BeB⁷⁺ at a bond length of 0.5: a lower bound from the local energy of a Jastrow function, built term by term from a shortlist

Two electrons move around these fixed nuclei, with positions (x, y, z) in bohr:
  1: charge 5 at (0, 0, −0.169)
  2: charge 4 at (0, 0, 0.331)
E is the ground-state energy. In atomic units, without the constant repulsion between the nuclei, H = −∇²/2 + V, where ∇ acts on the coordinates of both electrons, u is the distance between them, and V is 1/u plus the sum over electrons and nuclei of −(charge)/(distance). Write Δ for ∇².
A variational calculation with many Gaussians gives −40.260, a little above E (computed). The task is to prove a lower bound without a basis set.

Terms that are alike share a coefficient, and are written as sums:
  Σ is over all the nuclei
  Σ_A is over nucleus 1
  Σ_B is over nucleus 2
  Σ_K is over the pair (1, 2), 0.50 apart
Inside a sum, a is an electron's distance from the first nucleus and b from the second. So |∇a| = 1 and Δa = 2/a, and c = ∇a·∇b is the cosine of the angle between the directions to the two nuclei. Also r² = x² + y² + z². A term for one electron stands for its sum over both.
Terms for both electrons depend on u and, inside a sum, on the electrons' distances a₁ and a₂ from the nucleus, on Hylleraas's coordinates s = a₁ + a₂ and t = a₁ − a₂, and on the scalar product h of their positions measured from it. In those terms p = a₁a₂, and c is instead h/p, the cosine of the angle between the electrons. Then
  |∇s|² = 2, |∇t|² = 2, |∇u|² = 2, |∇h|² = (s² + t²)/2, ∇s·∇t = 0, ∇s·∇u = s(1 − c)/u, ∇s·∇h = sc, ∇t·∇u = t(1 + c)/u, ∇t·∇h = −tc, ∇u·∇h = −u, Δs = 2s/p, Δt = −2t/p, Δu = 4/u, Δh = 0.
They may also use v = z/√(0.1 + r²), with a subscript for the electron.

The local energy of φ = exp(−S) is
  W = Hφ/φ = V + ΔS/2 − |∇S|²/2.
For any state ψ, integration by parts gives ⟨ψ|H − W|ψ⟩ = ∫|∇ψ − ψ∇φ/φ|²/2 ≥ 0, so E ≥ inf W (Barta's inequality). Here S must be finite inside the region. It may have cusps, but no kink across a surface, which would add a delta function to W. W is concave in the coefficients of S, so optimizing them is a convex problem with one constraint for each configuration, and only a few constraints are active. Adding a multiple of f to S changes W at the rate Δf/2 − ∇S·∇f. It can raise the best bound by at most its coefficient times the sum of these rates, weighted by the active constraints' Lagrange multipliers. Limits are for ε → 0⁺. Where W diverges, the constraint is that its leading coefficient is not negative, and the rates are those of that coefficient. The rates use the printed coefficients. Multipliers and optimized values are only computed. The multipliers add up to 1, apart from those where W diverges, and negligible ones are left out. “Proved” means that W ≥ the bound was verified for all configurations by interval arithmetic on boxes, with 1/r as a coordinate far away, and with each pole bounded through its coefficient. In six dimensions that is costly, so only the last S is proved. To keep it affordable, the optimization holds the coefficient of each pole at a nucleus above 0.06, and that of 1/u above 0.15. The proved bound is rounded down, and the gaps and the final percentage come from the printed energies.

Start with S = α Σ_A(a) + β Σ_B(a), a product of orbitals on all the nuclei. W's poles at the nuclei must not be negative, so α ≥ 5 and β ≥ 4. But far away all the ∇a are parallel, so |∇S|² tends to at least 162, and the best bound is only −81. S needs each cusp only near its own nucleus.

The first new term comes from a scan of logarithms and reciprocals of sums over the nuclei, with constants sized from the charges and the variational calculation. Every candidate in turn is added, with all the coefficients roughly optimized, and one is picked by how much of the gap to the computed E it closes, with a penalty for its length. The other candidates shown are sampled afterwards, favouring those that gain, but leaving out any that beat it or nearly tie.

Round 1. About 70 candidates are tried for a term γf, including these:
  f = ln(Σ(exp(−2.5a))), for which, with m for the sum, ∇m = Σ((−2.5 exp(−2.5a))∇a), Δm = Σ((6.25 − 5/a) exp(−2.5a)) and Δf = Δm/m − |∇m|²/m².
  f = ln(2 Σ_A(exp(−2.5a)) + Σ_B(exp(−2.5a))).
  f = ln(Σ(1/(0.3 + a²))), for which, with m for the sum, ∇m = Σ((−2a/(0.3 + a²)²)∇a), Δm = Σ(8a²/(0.3 + a²)³ − 6/(0.3 + a²)²) and Δf = Δm/m − |∇m|²/m².
  f = ln(Σ(exp(−4a))), for which, with m for the sum, ∇m = Σ((−4 exp(−4a))∇a), Δm = Σ((16 − 8/a) exp(−4a)) and Δf = Δm/m − |∇m|²/m².
  f = ln(Σ(exp(−10a))), for which, with m for the sum, ∇m = Σ((−10 exp(−10a))∇a), Δm = Σ((100 − 20/a) exp(−10a)) and Δf = Δm/m − |∇m|²/m².
With all the coefficients optimized again:
  f | best γ | bound
  ln(Σ(exp(−2.5a))) | −2.4 | −42.9
  ln(2 Σ_A(exp(−2.5a)) + Σ_B(exp(−2.5a))) | −2.7 | −42.3
  ln(Σ(1/(0.3 + a²))) | no gain (meaning under about 1% of what is left to gain)
  ln(Σ(exp(−4a))) | −1.1 | −42.8
  ln(Σ(exp(−10a))) | −0.27 | −47.6
Keep ln(2 Σ_A(exp(−2.5a)) + Σ_B(exp(−2.5a))), so that S = α Σ_A(a) + β Σ_B(a) + γ ln(2 Σ_A(exp(−2.5a)) + Σ_B(exp(−2.5a))).
Refined further, the optimum has γ ≈ −2.75, β ≈ −0.0931 and α ≈ −0.95, and before rounding gives inf W ≈ −42.34 (computed), which leaves a gap of 2.1 to the computed E.
At the optimum, the active constraint is:
  (1) electron 1 at (0.152, 0.001, −0.165), 0.15 from nucleus 1; electron 2 at (−0.218, 0, 0.31), 0.22 from nucleus 2; u ≈ 0.60: multiplier 1

Later terms often gain nothing until others are there, so a larger search, which is not shown, first makes a shortlist. From about 220 simple terms, sized in the same way, it adds many to S, picking each to reduce the mean square of W's shortfall below a goal near the computed E. It then drops the least useful of them until eight are left, and repeats the adding and dropping twice more.
The later rounds go back to the S of round 1, and only decide in what order to add these terms, and when to stop. Each optimizes roughly with every unused one, then fully with the three that look best, and keeps the best of those. Their pairs are tried too, and the best pair is kept instead if it does clearly better and none of the three gains much alone. Only then are the pairs shown, without near-ties. A few other terms are drawn at random for comparison. They are never kept, and are left out if they nearly tie with the best of the three, or beat it.

Round 2. The shortlist has eight candidates for a term δf, and these look best:
  f = Σ_A(ln(0.5 + s + u)), Δf = Σ_A(4/(u(0.5 + s + u)) + 2s/(p(0.5 + s + u)) − 4/(0.5 + s + u)² − 2s(1 − c)/(u(0.5 + s + u)²)).
  f = (v₁ − v₂)².
  f = Σ_B(ln(1 + s + u)), Δf = Σ_B(4/(u(1 + s + u)) + 2s/(p(1 + s + u)) − 4/(1 + s + u)² − 2s(1 − c)/(u(1 + s + u)²)).
Others, for comparison:
  f = Σ_A(ln(0.05 + a²)), Δf = Σ_A(6/(0.05 + a²) − 4a²/(0.05 + a²)²).
  f = ln(0.03 Σ_A(exp(−6a)) + Σ_B(exp(−6a))).
With all the coefficients optimized again:
  f | rate at (1) | best δ | bound
  Σ_A(ln(0.5 + s + u)) | −3.8 | −0.12 | −42.15
  (v₁ − v₂)² | −13 | −0.024 | −42.17
  Σ_B(ln(1 + s + u)) | −2.7 | −0.16 | −41.95
  Σ_A(ln(0.05 + a²)) | 4.1 | no gain
  ln(0.03 Σ_A(exp(−6a)) + Σ_B(exp(−6a))) | 2.6 | 0.044 | −42.27
Keep Σ_B(ln(1 + s + u)), so that S = α Σ_A(a) + β Σ_B(a) + γ ln(2 Σ_A(exp(−2.5a)) + Σ_B(exp(−2.5a))) + δ Σ_B(ln(1 + s + u)).
Refined further, the optimum has δ ≈ −0.161, γ ≈ −2.8, β ≈ −0.0253 and α ≈ −0.989, and before rounding gives inf W ≈ −41.95 (computed), which leaves a gap of 1.7.
At the optimum, the active constraints are:
  (1) electron 1 at (0.143, 0.002, −0.159), 0.14 from nucleus 1; electron 2 at (0.221, 0, 0.326), 0.22 from nucleus 2; u ≈ 0.49: multiplier 0.95
  (2) electron 1 at (0.18, 0, −0.15), 0.18 from nucleus 1; electron 2 at (−0.24, 0, 0.3), 0.24 from nucleus 2; u ≈ 0.62: multiplier 0.05

Round 3. The shortlist has seven candidates for a term ηf, and these look best:
  f = (v₁ − v₂)².
  f = ln(Σ(exp(−10a))).
  f = Σ(t²u/(0.2 + s)³), Δf = Σ(4t²(2 + c)/(u(0.2 + s)³) + 4u/(0.2 + s)³ − 4t²u/(p(0.2 + s)³) + 6st²(c − 1)/(u(0.2 + s)⁴) − 6st²u/(p(0.2 + s)⁴) + 24t²u/(0.2 + s)⁵).
Others, for comparison:
  f = Σ_A(t²/(0.5 + s + u)), Δf = Σ_A(4/(0.5 + s + u) − 4t²/(p(0.5 + s + u)) − 4t²(2 + c)/(u(0.5 + s + u)²) − 2st²/(p(0.5 + s + u)²) + 4st²(1 − c)/(u(0.5 + s + u)³) + 8t²/(0.5 + s + u)³).
  f = Σ_K(b/(0.05 + a)), Δf = Σ_K(2/(b(0.05 + a)) − 2b/(a(0.05 + a)²) − 2c/(0.05 + a)² + 2b/(0.05 + a)³).
With all the coefficients optimized again:
  f | rates at (1), (2) | weighted sum | best η | bound
  (v₁ − v₂)² | −12, −7.3 | −12 | −0.032 | −41.70
  ln(Σ(exp(−10a))) | −14, 3.0 | −13 | −0.033 | −41.55
  Σ(t²u/(0.2 + s)³) | 4.4, 2.4 | 4.3 | 0.052 | −41.78
  Σ_A(t²/(0.5 + s + u)) | −0.81, 0.55 | −0.74 | −0.070 | −41.93
  Σ_K(b/(0.05 + a)) | 40, 32 | 40 | no gain
Keep ln(Σ(exp(−10a))), so that S = α Σ_A(a) + β Σ_B(a) + γ ln(2 Σ_A(exp(−2.5a)) + Σ_B(exp(−2.5a))) + δ Σ_B(ln(1 + s + u)) + η ln(Σ(exp(−10a))).
Refined further, the optimum has η ≈ −0.0333, δ ≈ −0.316, γ ≈ −2.41, β ≈ 0.212 and α ≈ −0.53, and before rounding gives inf W ≈ −41.56 (computed), which leaves a gap of 1.3.
At the optimum, the active constraints are:
  (1) electron 1 at (0.14, 0, −0.15), 0.14 from nucleus 1; electron 2 at (0.24, 0, 0.33), 0.24 from nucleus 2; u ≈ 0.49: multiplier 0.49
  (2) electron 1 at (0.106, 0, −0.188), 0.11 from nucleus 1; electron 2 at (0.369, 0, 0.136), 0.42 from nucleus 2; u ≈ 0.42: multiplier 0.27
  (3) electron 1 at (0.28, 0, 0.05), 0.36 from nucleus 1; electron 2 at (−0.28, 0, 0.05), 0.36 from nucleus 1; u ≈ 0.56: multiplier 0.24
  (4) electron 1 at (ε², 0, 0.331), on nucleus 2; electron 2 at (0.5ε, 0, 0.331 − 0.8ε), on nucleus 2; u → 0: ε²W → β − 1.59γ + δ − 9.93η − 4 (to three digits), multiplier 0.58

Round 4. The shortlist has six candidates for a term ζf, and these look best:
  f = Σ_K(ab/(0.5 + a + b)), Δf = Σ_K(2a/(b(0.5 + a + b)) + 2b/(a(0.5 + a + b)) + 2c/(0.5 + a + b) − 2a(2 + c)/(0.5 + a + b)² − 2b(2 + c)/(0.5 + a + b)² + 4ab(1 + c)/(0.5 + a + b)³).
  f = Σ(t²u/(0.2 + s)³).
  f = Σ_A(t²/(0.2 + s + u)), Δf = Σ_A(4/(0.2 + s + u) − 4t²/(p(0.2 + s + u)) − 4t²(2 + c)/(u(0.2 + s + u)²) − 2st²/(p(0.2 + s + u)²) + 4st²(1 − c)/(u(0.2 + s + u)³) + 8t²/(0.2 + s + u)³).
Others, for comparison:
  f = Σ_K((a − b)⁴), Δf = Σ_K(8(a − b)³/a − 8(a − b)³/b + 24(1 − c)(a − b)²).
  f = Σ(t²/(0.5 + s + u)), Δf = Σ(4/(0.5 + s + u) − 4t²/(p(0.5 + s + u)) − 4t²(2 + c)/(u(0.5 + s + u)²) − 2st²/(p(0.5 + s + u)²) + 4st²(1 − c)/(u(0.5 + s + u)³) + 8t²/(0.5 + s + u)³).
With all the coefficients optimized again:
  f | rates at (1), (2), (3), (4) | weighted sum | best ζ | bound
  Σ_K(ab/(0.5 + a + b)) | −0.011, 0.46, −1.1, 0.50 | 0.14 | 0.71 | −41.47
  Σ(t²u/(0.2 + s)³) | 4.5, 2.6, 2.6, 0 | 3.5 | 0.019 | −41.51
  Σ_A(t²/(0.2 + s + u)) | −1.4, −2.9, 1.4, 0 | −1.1 | −0.051 | −41.52
  Σ_K((a − b)⁴) | 1.5, −0.056, 0.037, −0.50 | 0.44 | 0.11 | −41.53
  Σ(t²/(0.5 + s + u)) | 0.18, −1.1, 2.2, 0 | 0.32 | no gain
Some pairs, as ζf + κg:
  f | g | best ζ, κ | bound
  Σ_K(ab/(0.5 + a + b)) | Σ(t²u/(0.2 + s)³) | 0.71, 0.030 | −41.38
  Σ(t²u/(0.2 + s)³) | Σ_A(t²/(0.2 + s + u)) | 0.047, −0.14 | −41.40
  Σ_K(ab/(0.5 + a + b)) | Σ_A(t²/(0.2 + s + u)) | 0.80, −0.036 | −41.43
Keep Σ_K(ab/(0.5 + a + b)) and Σ(t²u/(0.2 + s)³), so that S = α Σ_A(a) + β Σ_B(a) + γ ln(2 Σ_A(exp(−2.5a)) + Σ_B(exp(−2.5a))) + δ Σ_B(ln(1 + s + u)) + η ln(Σ(exp(−10a))) + ζ Σ_K(ab/(0.5 + a + b)) + κ Σ(t²u/(0.2 + s)³).
Refined further, the optimum has κ ≈ 0.0305, ζ ≈ 0.733, η ≈ −0.0394, δ ≈ −0.341, γ ≈ −2.12, β ≈ 0.292 and α ≈ −0.249, and before rounding gives inf W ≈ −41.38 (computed), which leaves a gap of 1.1.
At the optimum, the active constraints are:
  (1) electron 1 at (0.14, 0, −0.14), 0.14 from nucleus 1; electron 2 at (0.27, 0, 0.41), 0.28 from nucleus 2; u ≈ 0.57: multiplier 0.52
  (2) electron 1 at (0.13, 0, 0.02), 0.23 from nucleus 1; electron 2 at (0.25, 0, 0.46), 0.28 from nucleus 2; u ≈ 0.46: multiplier 0.37
  (3) electron 1 at (0.12, 0, −0.19), 0.12 from nucleus 1; electron 2 at (0.49, 0, 0.13), 0.53 from nucleus 2; u ≈ 0.49: multiplier 0.07
  (4) electron 1 at (−0.24, 0, 0.05), 0.32 from nucleus 1; electron 2 at (0.24, 0, 0.05), 0.32 from nucleus 1; u ≈ 0.48: multiplier 0.04
  (5) electron 1 at (ε, 0, −0.169), on nucleus 1; electron 2 at (0.06, 0, 0.33), 0.060 from nucleus 2; u ≈ 0.50: εW → α − 2.19γ − 9.93η + 0.5ζ − 3.02κ − 5 (to three digits), multiplier 1.3

Round 5. The shortlist has four candidates for a term νf, and these look best:
  f = Σ_K(1/(0.02 + ab)), Δf = Σ_K(−2a/(b(0.02 + ab)²) − 2b/(a(0.02 + ab)²) − 2c/(0.02 + ab)² + 2a²/(0.02 + ab)³ + 2b²/(0.02 + ab)³ + 4abc/(0.02 + ab)³).
  f = Σ_A(ln(0.5 + s + u)).
  f = Σ_A(t²/(0.2 + s + u)).
Others, for comparison:
  f = Σ_B(1/((0.05 + a₁²)(0.05 + a₂²))).
  f = Σ_B(t²/(0.3 + u)), Δf = Σ_B(4/(0.3 + u) − 4t²/(p(0.3 + u)) − 4t²(2 + c)/(u(0.3 + u)²) + 4t²/(0.3 + u)³).
  f = Σ(u/(0.5 + s)), Δf = Σ(4/(u(0.5 + s)) − 2s(1 − c)/(u(0.5 + s)²) − 2su/(p(0.5 + s)²) + 4u/(0.5 + s)³).
With all the coefficients optimized again:
  f | rates at (1), (2), (3), (4), (5) | weighted sum | best ν | bound
  Σ_K(1/(0.02 + ab)) | 350, 140, 380, 170, −1200 | −1300 | −0.000067 | −41.30
  Σ_A(ln(0.5 + s + u)) | −0.78, −0.47, 0.48, −4.4, 0.66 | 0.14 | no gain
  Σ_A(t²/(0.2 + s + u)) | −2.2, −1.8, −3.0, 1.5, −1.0 | −3.3 | −0.12 | −41.18
  Σ_B(1/((0.05 + a₁²)(0.05 + a₂²))) | 630, 730, 230, 400, 0 | 630 | 0.00013 | −41.32
  Σ_B(t²/(0.3 + u)) | 3.2, 3.4, 2.6, 2.6, 0 | 3.2 | 0.019 | −41.33
  Σ(u/(0.5 + s)) | 1.8, 3.6, 4.6, −7.4, −0.50 | 1.6 | 0.017 | −41.37
Keep Σ_A(t²/(0.2 + s + u)), so that S = α Σ_A(a) + β Σ_B(a) + γ ln(2 Σ_A(exp(−2.5a)) + Σ_B(exp(−2.5a))) + δ Σ_B(ln(1 + s + u)) + η ln(Σ(exp(−10a))) + ζ Σ_K(ab/(0.5 + a + b)) + κ Σ(t²u/(0.2 + s)³) + ν Σ_A(t²/(0.2 + s + u)).
Refined further, the optimum has ν ≈ −0.122, κ ≈ 0.0842, ζ ≈ 1.27, η ≈ −0.0239, δ ≈ −0.352, γ ≈ −2.13, β ≈ 0.254 and α ≈ −0.336, and before rounding gives inf W ≈ −41.18 (computed), which leaves a gap of 0.92.
At the optimum, the active constraints are:
  (1) electron 1 at (0.183, 0, −0.163), 0.18 from nucleus 1; electron 2 at (0.204, 0, 0.314), 0.20 from nucleus 2; u ≈ 0.48: multiplier 0.62
  (2) electron 1 at (0.1, 0, 0.08), 0.27 from nuclei 1 and 2; electron 2 at (0.19, 0, −0.37), 0.28 from nucleus 1; u ≈ 0.46: multiplier 0.24
  (3) electron 1 at (0.19, 0, −0.36), 0.27 from nucleus 1; electron 2 at (0.1, 0.01, 0.08), 0.27 from nuclei 1 and 2; u ≈ 0.45: multiplier 0.11
  (4) electron 1 at (0, 0, −0.4), 0.23 from nucleus 1; electron 2 at (0, 0, 1/ε), far away: multiplier 0.03
  (5) electron 1 at (ε, 0, −0.169), on nucleus 1; electron 2 at (0.28, 0, −0.5), 0.43 from nucleus 1; u ≈ 0.43: εW → α − 2.19γ − 9.93η + 0.5ζ − 3κ − 0.978ν − 5 (to three digits), multiplier 0.95
  (6) electron 1 at (ε, 0, 0.331), on nucleus 2; electron 2 at (0.07, 0, 0.03), 0.21 from nucleus 1; u ≈ 0.31: εW → β − 1.59γ + 0.618δ − 9.93η + 0.5ζ − 2.77κ − 4 (to three digits), multiplier 0.31

Round 6. The shortlist has three candidates for a term τf:
  f = Σ_K(1/(0.02 + ab)).
  f = (v₁ − v₂)².
  f = Σ_A(ln(0.5 + s + u)).
Others, for comparison:
  f = Σ_B(t²/(0.5 + s)), Δf = Σ_B(4/(0.5 + s) − 4t²/(p(0.5 + s)) − 2st²/(p(0.5 + s)²) + 4t²/(0.5 + s)³).
  f = z/√(0.02 + r²), Δf = 3r²z/((0.02 + r²)²√(0.02 + r²)) − 5z/((0.02 + r²)√(0.02 + r²)).
  f = Σ_A(ln(1 + s + u)), Δf = Σ_A(4/(u(1 + s + u)) + 2s/(p(1 + s + u)) − 4/(1 + s + u)² − 2s(1 − c)/(u(1 + s + u)²)).
With all the coefficients optimized again:
  f | rates at (1), (2), (3), (4), (5), (6) | weighted sum | best τ | bound
  Σ_K(1/(0.02 + ab)) | 370, 77, 84, 180, −1300, −1200 | −1300 | −0.000089 | −41.10
  (v₁ − v₂)² | −11, −17, −17, −33, 0, 0 | −14 | −0.014 | −41.03
  Σ_A(ln(0.5 + s + u)) | −0.59, −2.7, −2.6, 0, 0.73, 0 | −0.61 | −0.10 | −41.13
  Σ_B(t²/(0.5 + s)) | 1.1, −3.3, −3.2, 8.7, 0, −0.91 | −0.48 | no gain
  z/√(0.02 + r²) | 1.9, −18, −18, 7.8, 0, 0 | −4.9 | −0.0063 | −41.16
  Σ_A(ln(1 + s + u)) | −0.27, −1.8, −1.6, 0, 0.54, 0 | −0.26 | −0.14 | −41.15
Keep (v₁ − v₂)², so that S = α Σ_A(a) + β Σ_B(a) + γ ln(2 Σ_A(exp(−2.5a)) + Σ_B(exp(−2.5a))) + δ Σ_B(ln(1 + s + u)) + η ln(Σ(exp(−10a))) + ζ Σ_K(ab/(0.5 + a + b)) + κ Σ(t²u/(0.2 + s)³) + ν Σ_A(t²/(0.2 + s + u)) + τ(v₁ − v₂)².
Refined further, the optimum has τ ≈ −0.014, ν ≈ −0.15, κ ≈ 0.0758, ζ ≈ 1.52, η ≈ −0.0234, δ ≈ −0.344, γ ≈ −1.98, β ≈ 0.351 and α ≈ −0.171, and before rounding gives inf W ≈ −41.03 (computed), which leaves a gap of 0.77.
At the optimum, the active constraints are:
  (1) electron 1 at (−0.06, 0.17, −0.18), 0.18 from nucleus 1; electron 2 at (0.19, 0, 0.07), 0.31 from nucleus 1; u ≈ 0.39: multiplier 0.39
  (2) electron 1 at (0.157, 0, −0.102), 0.17 from nucleus 1; electron 2 at (0.198, 0, 0.323), 0.20 from nucleus 2; u ≈ 0.43: multiplier 0.36
  (3) electron 1 at (0.136, 0, −0.186), 0.14 from nucleus 1; electron 2 at (−0.342, 0, −0.521), 0.49 from nucleus 1; u ≈ 0.58: multiplier 0.2
  (4) electron 1 at (−0.15, 0, −0.34), 0.23 from nucleus 1; electron 2 at (0.9/ε, 0, −0.3/ε), far away: multiplier 0.05
  (5) electron 1 at (ε, 0, 0.331), on nucleus 2; electron 2 at (0.05, 0, 0.03), 0.21 from nucleus 1; u ≈ 0.31: εW → β − 1.59γ + 0.621δ − 9.93η + 0.5ζ − 2.75κ − 4 (to three digits), multiplier 0.64
  (6) electron 1 at (ε, 0, −0.169), on nucleus 1; electron 2 at (0.02, 0, 0.24), 0.093 from nucleus 2; u ≈ 0.41: εW → α − 2.19γ − 9.93η + 0.5ζ − 2.97κ − 0.965ν − 5 (to three digits), multiplier 0.43

Round 7. The shortlist has two candidates for a term ξf:
  f = Σ_A(ln(0.5 + s + u)).
  f = Σ_K(1/(0.02 + ab)).
Others, for comparison:
  f = Σ_B(h/(0.2 + s)), Δf = Σ_B(−2hs/(p(0.2 + s)²) − 2sc/(0.2 + s)² + 4h/(0.2 + s)³).
  f = Σ(t²/(1 + s + u)), Δf = Σ(4/(1 + s + u) − 4t²/(p(1 + s + u)) − 4t²(2 + c)/(u(1 + s + u)²) − 2st²/(p(1 + s + u)²) + 4st²(1 − c)/(u(1 + s + u)³) + 8t²/(1 + s + u)³).
With all the coefficients optimized again:
  f | rates at (1), (2), (3), (4), (5), (6) | weighted sum | best ξ | bound
  Σ_A(ln(0.5 + s + u)) | −2.4, 1.3, −5.3, 0, 0, 0.76 | −1.2 | −0.064 | −40.97
  Σ_K(1/(0.02 + ab)) | 270, 340, 330, 190, −1200, −1200 | −980 | −0.000090 | −40.99
  Σ_B(h/(0.2 + s)) | 0.19, −1.3, −0.40, 1.9, 0, 0 | −0.38 | no gain
  Σ(t²/(1 + s + u)) | 1.4, 0.74, −0.83, 2.4, −0.41, −0.50 | 0.29 | no gain
One pair, as ξf + θg:
  f | g | best ξ, θ | bound
  Σ_A(ln(0.5 + s + u)) | Σ_K(1/(0.02 + ab)) | −0.14, −0.00013 | −40.89
Keep Σ_A(ln(0.5 + s + u)) and Σ_K(1/(0.02 + ab)), so that S = α Σ_A(a) + β Σ_B(a) + γ ln(2 Σ_A(exp(−2.5a)) + Σ_B(exp(−2.5a))) + δ Σ_B(ln(1 + s + u)) + η ln(Σ(exp(−10a))) + ζ Σ_K(ab/(0.5 + a + b)) + κ Σ(t²u/(0.2 + s)³) + ν Σ_A(t²/(0.2 + s + u)) + τ(v₁ − v₂)² + ξ Σ_A(ln(0.5 + s + u)) + θ Σ_K(1/(0.02 + ab)).
Refined further, the optimum has θ ≈ −0.00013, ξ ≈ −0.142, τ ≈ −0.0258, ν ≈ −0.199, κ ≈ 0.0947, ζ ≈ 1.39, η ≈ −0.0233, δ ≈ −0.148, γ ≈ −1.95, β ≈ 0.296 and α ≈ −0.0163, and before rounding gives inf W ≈ −40.89 (computed), which leaves a gap of 0.63.

With the coefficients rounded one at a time, optimizing the rest again, and with room left for the interval arithmetic,
  S = −0.023 Σ_A(a) + 0.31 Σ_B(a) − 1.94 ln(2 Σ_A(exp(−2.5a)) + Σ_B(exp(−2.5a))) − 0.18 Σ_B(ln(1 + s + u)) − 0.026 ln(Σ(exp(−10a))) + 1.4 Σ_K(ab/(0.5 + a + b)) + 0.09 Σ(t²u/(0.2 + s)³) − 0.18 Σ_A(t²/(0.2 + s + u)) − 0.02(v₁ − v₂)² − 0.12 Σ_A(ln(0.5 + s + u)) − 0.0001 Σ_K(1/(0.02 + ab))
is proved to give E ≥ −40.95. Without the electrons' repulsion the energy would be −43.10 (computed), so the bound recovers about 76% of what the repulsion adds.